Is there a gap in a weighted Motzkin chain?

Each site of an infinite chain has the states |0⟩, |u⟩, |d⟩, and H = Σhᵢ, where hᵢ acts on 2 consecutive sites as P₁ + P₂ + P₃, with orthogonal projectors on
P₁: |0u⟩ − |u0⟩
P₂: |d0⟩ − |0d⟩
P₃: |00⟩ − 3|ud⟩
Bound Δ, the infimum of the positive spectrum over all finite defects and domain walls between zero-energy states.

Lower bounds on the levels εₘ are rounded down.

The moves conserve the count N(u) − N(d). Up to period 3, the repeating patterns on which no term acts are u and d.

On 3 sites, h₁+h₂ splits the strings on which it acts into connected classes:
000 0ud u0d ud0: [[2,−3,0,−3], [−3,14,−5,0], [0,−5,10,−5], [−3,0,−5,14]]/10, eigenvalues 0, 3/5, 7/5, 2
00u 0u0 u00 uud udu (and 1 more with this spectrum): [[6,−5,0,0,−3], [−5,10,−5,0,0], [0,−5,6,−3,0], [0,0,−3,9,0], [−3,0,0,0,9]]/10, characteristic polynomial x(20x² − 30x + 9)(20x² − 50x + 29), eigenvalues 0, (15 − 3√5)/20, (25 − 3√5)/20, (15 + 3√5)/20, (25 + 3√5)/20
0uu u0u uu0 (and 2 more with this spectrum): [[1,−1,0], [−1,2,−1], [0,−1,1]]/2, eigenvalues 0, 1/2, 3/2

Lower bounds. Let εₘ be the least nonzero level of m consecutive terms with open ends. Terms more than 1 apart commute, so their products are ≥ 0, and ‖h‖ ≤ 1. Squaring the block and adding its translates, as Knabe did, then gives Δ ≥ (mεₘ − 1)/(m − 1), which no length below makes positive. A semidefinite program also looks for a γ for which H² − γH splits into positive m-term pieces and positive distant products, so Δ ≥ γ.
m | largest matrix | εₘ ≥ | in the class of | unknowns in the program | γ | seconds
2 | 5 | 0.4145 | 00u | 3 | fails (≈ −0.17) | 0.02
3 | 12 | 0.2078 | 000u | 35 | fails (≈ −0.10) | 0.03
4 | 30 | 0.1176 | 0000u | 300 | fails (≈ −0.055) | 0.1
5 | 76 | 0.0724 | 00000u | – | not run | 0.04
6 | 196 | 0.0474 | 000000u | – | not run | 0.3

Upper bounds. H maps a finite defect in such patterns only to other shapes and positions of it, and any positive level among these is at least Δ (z is the Bloch phase per step, tried at ±1). A search of hundreds of defects for low levels gave this example:
- …uuu 0 uuu… only hops, in steps of 1. On it 2H = 2 − z − z⁻¹. Its rank is 0 at z = 1 but 1 at z = −1. So a band rises continuously from zero, as about 0.50 times the squared change in wave number.

Hence Δ = 0, and no block of any length could give a positive bound.